(A + E)⊗e pseudo-Jahn–Teller model: bounds on ⟨σz⟩

A level |s⟩ (σz = −1) and two degenerate levels |i⟩ (σz = +1) are mixed by two degenerate vibrations aᵢ. Their number of quanta, N = Σaᵢ†aᵢ, has no cut-off, and in units of one quantum
H = N + 0.25σz + 0.2Σᵢ(|s⟩⟨i| + |i⟩⟨s|)(aᵢ + aᵢ†).
Enclose ⟨σz⟩ in the lowest of the states that H connects to |s⟩ with no quanta.

Bounds are rounded outwards (lower ones down, upper ones up), and pivots are rounded down. Widths come from the printed numbers.

Rotations and reflections leave one state for each N: (Σaᵢ†²)ʲ on the starting state for N = 2j, and Σaᵢ†|i⟩⟨s| on that for N = 2j+1. Raising an |s⟩ state gives Σaᵢaᵢ† = N + 2 as the squared norm, and lowering it gives N. In this chain d(n) = ⟨n|H|n⟩ and β(n) = ⟨n−1|H|n⟩², counting sites from 0.
d(2j) = 2j − 0.25, β(2j) = 0.04(2j).
d(2j+1) = (2j+1) + 0.25 = 2j + 1.25, β(2j+1) = 0.04(2j+2).
Thus d = −0.25, 1.25, 1.75, 3.25, 3.75, 5.25, 5.75, 7.25, … and β = 0, 0.08, 0.08, 0.16, 0.16, 0.24, 0.24, 0.32, ….

The lowest state is a trial state for H + εσz, whose lowest level therefore obeys E(ε) ≤ E(0) + ε⟨σz⟩. So E(0) is needed from above, and E(±ε) from below. The state ψ = (50, −9, 1) has Σψ² = 2582 and Σdψ² = −625 + 101.25 + 1.75 = −522, and the links subtract 2(450√0.08 + 9√0.08) ≥ 259.64, so ⟨H⟩ ≤ (−522 − 259.64)/2582 ≤ −0.3027. Its own value of σz, (−2500 + 81 − 1)/2582 ≈ −0.937, is no bound.

For ε = 0.05, d(2j) = 2j − 0.3 and d(2j+1) = 2j + 1.3. For any weight q > 0, a link can lower the energy by at most qψ(n)² + (β/q)ψ(n−1)², by a completed square. So H ≥ diag R, with R(n) = d(n) − q(n) − β(n+1)/q(n+1) and q(0) = 0. The weights q(2j) = 0.8(2j) and q(2j+1) = 0.8(2j+2) give
R(2j) = 2j − 0.3 − 0.8(2j) − 0.05 = 0.4j − 0.35,
R(2j+1) = 2j + 1.3 − 0.8(2j+2) − 0.05 = 0.4j − 0.35.
Beyond site 3, R(n) ≥ R(4) = 0.45 ≥ x = −0.3498, so there the pivots of H − x, eliminated inwards by p(n) = d(n) − x − β(n+1)/p(n+1), are at least q(n). From q(4) = 3.2, rounding down:
p(3): 3.6498 − 0.16/3.2 → 3.5998
p(2): 2.0498 − 0.16/3.5998 → 2.0053
p(1): 1.6498 − 0.08/2.0053 → 1.6099
p(0): 0.0498 − 0.08/1.6099 → 0.0001
All are positive, so E(0.05) ≥ −0.3498.

For ε = −0.05, d(2j) = 2j − 0.2 and d(2j+1) = 2j + 1.2. The same q gives R(2j) = 0.4j − 0.25 and R(2j+1) = 0.4j − 0.45. Beyond site 3, R(n) ≥ R(5) = 0.35 ≥ x = −0.2566, and from q(4) = 3.2:
p(3): 3.4566 − 0.16/3.2 → 3.4066
p(2): 2.0566 − 0.16/3.4066 → 2.0096
p(1): 1.4566 − 0.08/2.0096 → 1.4167
p(0): 0.0566 − 0.08/1.4167 → 0.0001
So E(−0.05) ≥ −0.2566.

Hence ⟨σz⟩ ≥ (−0.3498 + 0.3027)/0.05 = −0.942 and ⟨σz⟩ ≤ (−0.3027 + 0.2566)/0.05 = −0.922. With more digits in the energies:
last site kept | ε | lower | upper | width/range of σz
1 | ±0.1 | −0.956 | −0.905 | 0.026
1 | ±0.01 | −1.10 | −0.76 | 0.17
1 | ±0.001 | −2.59 | 0.73 | 1.7
3 | ±0.1 | −0.940 | −0.923 | 0.0085
3 | ±0.01 | −0.9334 | −0.9316 | 9.0e-4
3 | ±0.001 | −0.9331 | −0.9319 | 6.0e-4
5 | ±0.1 | −0.940 | −0.923 | 0.0085
5 | ±0.01 | −0.9334 | −0.9316 | 9.0e-4
5 | ±0.001 | −0.93258 | −0.93241 | 8.5e-5

The curvature −E″(0) ≈ 0.17 adds about 0.17|ε| to the width at small ε, while errors in the energies are divided by |ε|. From the row with last site 5 and ε = ±0.001, −0.93258 ≤ ⟨σz⟩ ≤ −0.93241.